Which excitation classes a density-matrix bound needs: chlorotrifluoromethane (CClF₃) with C–F at 1.9 Å, (8e, 8o)

The model geometry is C3v, with these bond lengths in Å: each C–F 1.32; C–Cl 1.77. Angle: F1–C–F2 108°. From there C–F1, C–F2 and C–F3 are set to 1.9 Å, the pieces moving rigidly. H is the Coulomb Hamiltonian of 8 electrons in the 8 natural orbitals of a ¹A′ CASSCF/6-31G solution, with 21 inner orbitals (14 a′, 7 a″) kept full. This finite model is defined by its integrals in double precision, and its lower bounds say nothing about the continuum.

Orbitals (Cs labels; main atomic weights):
1 (a′): σ(C–Cl); Cl 3p 48%, C 2s 35%
2 (a′): σ(C–F); F 2p 44%, C 2s 27%
3 (a′): σ(C–F1); F1 2p 47%, C 2p 28%
4 (a″): σ(C–F2, C–F3); F2/F3 2p 71%, C 2p 28%
5 (a′): σ*(C–F); F 2p 55%, C 2s 28%
6 (a′): σ*(C–F1); C 2p 64%, F1 2p 19%
7 (a″): σ*(C–F2, C–F3); C 2p 64%, F2/F3 2p 29%
8 (a′): σ*(C–Cl); C 2p 44%, Cl 3p 39%

The determinant Φ with occupations |22220000⟩ lies at −795.1583 hartree. E is H's lowest singlet eigenvalue, in millihartree (mEh) from there, and −E will be called the correlation energy. If operators are sorted by whether each index is filled or empty in Φ, which classes tighten the lower bound?

Energy bounds are rounded outwards (lower ones down, upper ones up). The gaps and percentages that follow come from the printed numbers.

⟨H⟩ is linear in the one- and two-electron density matrices (the moments), so its minimum under conditions that every state obeys is a lower bound, here certified in interval arithmetic. The minimizing moments are called the optimum. With annihilators a, occupations n = a†a and their total N, ⟨B†B⟩ ≥ 0 for any linear combination B of monomials aa (D), a†a† (Q) or a†a (G). For aaa (T1) or a†aa (T2), the three-electron terms cancel in ⟨B†B + BB†⟩ ≥ 0. The moments are spin-invariant, and obey the sum rules ⟨X(N − 8)⟩ = ⟨XS_z⟩ = 0 for X = 1 or a†a.

Full CI (924 ¹A′ functions) gives a state Ψ with the leading weights |22220000⟩ 0.722, |21121100⟩ 0.034, |21211010⟩ 0.034, |22202000⟩ 0.024, |22022000⟩ 0.024, |22111010⟩ 0.021 and occupations 1.963, 1.859, 1.782, 1.782, 0.274, 0.150, 0.150, 0.038. Ψ proves E ≤ −265.45 and is numerically exact, so a lower bound's gap to that is its own slack. DQG gives E ≥ −303.8 in 0.3 s, a gap of 38.35 mEh, or 14% of the correlation energy.

Write o for an annihilator on the filled orbitals 1, 2, 3 and 4, and v for one on the empty 5, 6, 7 and 8. The column Φ has ⟨B†B⟩, or ⟨B†B + BB†⟩, in Φ for a monomial B on distinct spin orbitals. Moments are uncertified. Barring one class of monomials from the B of DQG gives:
class | monomials | Φ | E ≥ without it | factor on the gap
oo (D) | C(8,2) = 28 | 1 | −311.8 | ×1.21
ov (D) | 8×8 = 64 | 0 | −312.3 | ×1.22
vv (D) | C(8,2) = 28 | 0 | −313.6 | ×1.26
o†o† (Q) | C(8,2) = 28 | 0 | −311.6 | ×1.20
o†v† (Q) | 8×8 = 64 | 0 | −309.7 | ×1.15
v†v† (Q) | C(8,2) = 28 | 1 | −311.2 | ×1.19
o†o (G) | 8×8 = 64 | 0 | −377.6 | ×2.92
o†v (G) | 8×8 = 64 | 0 | −875 | ×15.9
v†o (G) | 8×8 = 64 | 1 | −849 | ×15.2
v†v (G) | 8×8 = 64 | 0 | −394.5 | ×3.37

Without vv, the optimum violates D, for example on orbitals 3 [σ(C–F1)] and 6 [σ*(C–F1)]. Take B₁ = a₃↓a₃↑ and B₂ = a₆↓a₆↑.
rounded mean of | Ψ | optimum
B₁†B₁ = n₃↑n₃↓ | 0.849 | 0.848
B₂†B₂ = n₆↑n₆↓ | 0.034 | 0.030
B₁†B₂ = a†₃↑a†₃↓a₆↓a₆↑ | −0.142 | −0.174
In the last column the cross term's size exceeds the Cauchy–Schwarz limit √(0.848×0.030) = 0.159. For B = B₁ + 4B₂, ⟨B†B⟩ = 0.848 + 16×0.030 − 8×0.174 = −0.064, against 0.257 in Ψ.

Without o†o†, the optimum violates Q, for example on orbitals 3 [σ(C–F1)], 4 [σ(C–F2, C–F3)] and 5 [σ*(C–F)]. Take B₁ = a†₅↑a†₅↓, B₂ = a†₄↑a†₄↓ and B₃ = a†₃↑a†₃↓.
rounded mean of | Ψ | optimum
B₁†B₁ = (1−n₅↑)(1−n₅↓) = 1 − n₅↑ − n₅↓ + n₅↑n₅↓ | 0.799 | 0.791
B₂†B₂ = (1−n₄↑)(1−n₄↓) = 1 − n₄↑ − n₄↓ + n₄↑n₄↓ | 0.067 | 0.045
B₃†B₃ = (1−n₃↑)(1−n₃↓) = 1 − n₃↑ − n₃↓ + n₃↑n₃↓ | 0.067 | 0.045
B₁†B₂ = a₅↓a₅↑a†₄↑a†₄↓ = a†₄↑a†₄↓a₅↓a₅↑ | −0.144 | −0.173
B₁†B₃ = a₅↓a₅↑a†₃↑a†₃↓ = a†₃↑a†₃↓a₅↓a₅↑ | −0.144 | −0.173
B₂†B₃ = a₄↓a₄↑a†₃↑a†₃↓ = a†₃↑a†₃↓a₄↓a₄↑ | 0.021 | −0.059
For B = B₁ + 2B₂ + 2B₃, the last column gives ⟨B†B⟩ = 0.791 + 4×0.045 + 4×0.045 − 4×0.173 − 4×0.173 − 8×0.059 = −0.705, against 0.351 in Ψ.

Without o†v, the optimum violates G, for example on orbitals 3 [σ(C–F1)], 4 [σ(C–F2, C–F3)], 6 [σ*(C–F1)] and 7 [σ*(C–F2, C–F3)]. Take B₁ = a†₆↓a₃↓, B₂ = a†₇↑a₄↑ and B₃ = a†₃↑a₆↑.
rounded mean of | Ψ | optimum
B₁†B₁ = n₃↓(1−n₆↓) = n₃↓ − n₃↓n₆↓ | 0.867 | 0.788
B₂†B₂ = n₄↑(1−n₇↑) = n₄↑ − n₄↑n₇↑ | 0.867 | 0.788
B₃†B₃ = (1−n₃↑)n₆↑ = n₆↑ − n₃↑n₆↑ | 0.051 | 0.189
B₁†B₂ = a†₃↓a₆↓a†₇↑a₄↑ = −a†₃↓a†₇↑a₆↓a₄↑ | −0.002 | −0.002
B₁†B₃ = a†₃↓a₆↓a†₃↑a₆↑ = a†₃↑a†₃↓a₆↓a₆↑ | −0.142 | −0.359
B₂†B₃ = a†₄↑a₇↑a†₃↑a₆↑ = a†₃↑a†₄↑a₇↑a₆↑ | 0.002 | 0.362
For B = B₁ − B₂ + 2B₃, the last column gives ⟨B†B⟩ = 0.788 + 0.788 + 4×0.189 + 2×0.002 − 4×0.359 − 4×0.362 = −0.548, against 1.366 in Ψ.

Now add one three-index class to DQG. An eigenvalue is the least value of a condition's mean square over B with coefficients of norm 1, here at the DQG optimum (– if above −10⁻⁵).
class | monomials | Φ | eigenvalue | E ≥ | gap closed
ooo (T1) | C(8,3) = 56 | 1 | – | −303.8 | 0%
oov (T1) | C(8,2)×8 = 224 | 0 | −0.020 | −300.0 | 9.9%
ovv (T1) | 8×C(8,2) = 224 | 0 | −0.018 | −299.0 | 13%
vvv (T1) | C(8,3) = 56 | 1 | – | −303.8 | 0%
o†oo (T2) | 8×C(8,2) = 224 | 0 | −0.0065 | −303.5 | 0.8%
o†ov (T2) | 8×8×8 = 512 | 0 | −0.019 | −299.2 | 12%
o†vv (T2) | 8×C(8,2) = 224 | 1 | – | −303.8 | 0%
v†oo (T2) | 8×C(8,2) = 224 | 1 | – | −303.8 | 0%
v†ov (T2) | 8×8×8 = 512 | 0 | −0.018 | −298.7 | 13%
v†vv (T2) | 8×C(8,2) = 224 | 0 | −0.0062 | −303.6 | 0.5%

Within v†ov, the DQG optimum violates T2, for example on orbitals 1 [σ(C–Cl)], 5 [σ*(C–F)] and 8 [σ*(C–Cl)]. For B = a†₅↓a₈↑a₁↑ (braces are anticommutators), {B†, B} = n₁↑(1−n₅↓)n₈↑ + (1−n₁↑)n₅↓(1−n₈↑) = n₅↓ − n₁↑n₅↓ + n₁↑n₈↑ − n₅↓n₈↑ has the mean 0.004 in Ψ, but −0.006 in that optimum. Alone, this inequality gives E ≥ −303.6, closing 0.5% of the gap.

Two classes in the same B also bring their cross terms. The best six of the 21 pairs within T1 or T2:
pair | their separate shares | E ≥ | gap closed
o†ov with v†ov | 12% and 13% | −290.8 | 34%
oov with ovv | 9.9% and 13% | −291.1 | 33%
o†vv with v†ov | 0% and 13% | −291.7 | 32%
o†ov with v†oo | 12% and 0% | −292.3 | 30%
oov with vvv | 9.9% and 0% | −292.3 | 30%
ooo with ovv | 0% and 13% | −292.4 | 30%

Across o†ov and v†ov, the DQG optimum violates T2, for example on orbitals 1 [σ(C–Cl)], 5 [σ*(C–F)] and 6 [σ*(C–F1)]. Take B₁ = a†₆↑a₅↑a₁↑ and B₂ = a†₁↓a₆↓a₁↑.
rounded mean of | Ψ | DQG
{B₁†, B₁} = n₁↑n₅↑(1−n₆↑) + (1−n₁↑)(1−n₅↑)n₆↑ = n₆↑ + n₁↑n₅↑ − n₁↑n₆↑ − n₅↑n₆↑ | 0.1256 | 0.1387
{B₂†, B₂} = n₁↑(1−n₁↓)n₆↓ + (1−n₁↑)n₁↓(1−n₆↓) | 0.0054 | −0.0001
{B₁†, B₂} = −[n₁↑ + (1−n₁↑)]a†₁↓a†₅↑a₆↓a₆↑ = −a†₁↓a†₅↑a₆↓a₆↑ | 0.0008 | 0.0110
The last column's −0.0001 for B₂ is already impossible, and the cross term makes it worse. For B = B₁ − 8B₂, ⟨B†B + BB†⟩ = 0.1387 − 64×0.0001 − 16×0.0110 = −0.0437, against 0.4584 in Ψ. Alone, this 2×2 block gains next to nothing.

Across oov and ovv, the DQG optimum violates T1, for example on orbitals 1 [σ(C–Cl)], 2 [σ(C–F)], 5 [σ*(C–F)] and 8 [σ*(C–Cl)]. Take B₁ = a₈↓a₅↑a₁↑ and B₂ = a₈↑a₂↓a₁↑.
rounded mean of | Ψ | DQG
{B₁†, B₁} = n₁↑n₅↑n₈↓ + (1−n₁↑)(1−n₅↑)(1−n₈↓) = 1 − n₁↑ − n₅↑ − n₈↓ + n₁↑n₅↑ + n₁↑n₈↓ + n₅↑n₈↓ | 0.0050 | 0.0101
{B₂†, B₂} = n₁↑n₂↓n₈↑ + (1−n₁↑)(1−n₂↓)(1−n₈↑) | 0.0036 | 0.0000
{B₁†, B₂} = [n₁↑ + (1−n₁↑)]a†₅↑a†₈↓a₈↑a₂↓ = a†₅↑a†₈↓a₈↑a₂↓ | −0.0004 | 0.0040
In the last column B₂ has a mean square of about zero, which by Cauchy–Schwarz leaves no room for such a cross term. For B = B₁ − 2B₂, ⟨B†B + BB†⟩ = 0.0101 + 4×0.0000 − 4×0.0040 = −0.0059, against 0.0210 in Ψ. Alone, this 2×2 block gains next to nothing.

From the best pair, classes are added according to the eigenvalue that they expose at the last optimum.
added | eigenvalue | spin-adapted operators | E ≥ | gap over −E | DQG gap closed | seconds
o†ov, v†ov | −0.021 | 384 | −290.8 | 9.5% | 34% | 1
o†vv | −0.018 | 472 | −283.09 | 6.6% | 54% | 1.4
o†oo | −0.0091 | 560 | −275.25 | 3.7% | 74% | 2.6
v†oo | −0.0031 | 648 | −274.00 | 3.2% | 78% | 3.2
v†vv | −0.0032 | 736 | −267.85 | 0.90% | 94% | 5.6
ooo, oov, ovv, vvv | not calculated | 960 | −267.77 | 0.87% | 94% | 4.3

With 40% of the operators, o†ov and v†ov bring 36% of what all of T1 and T2 bring.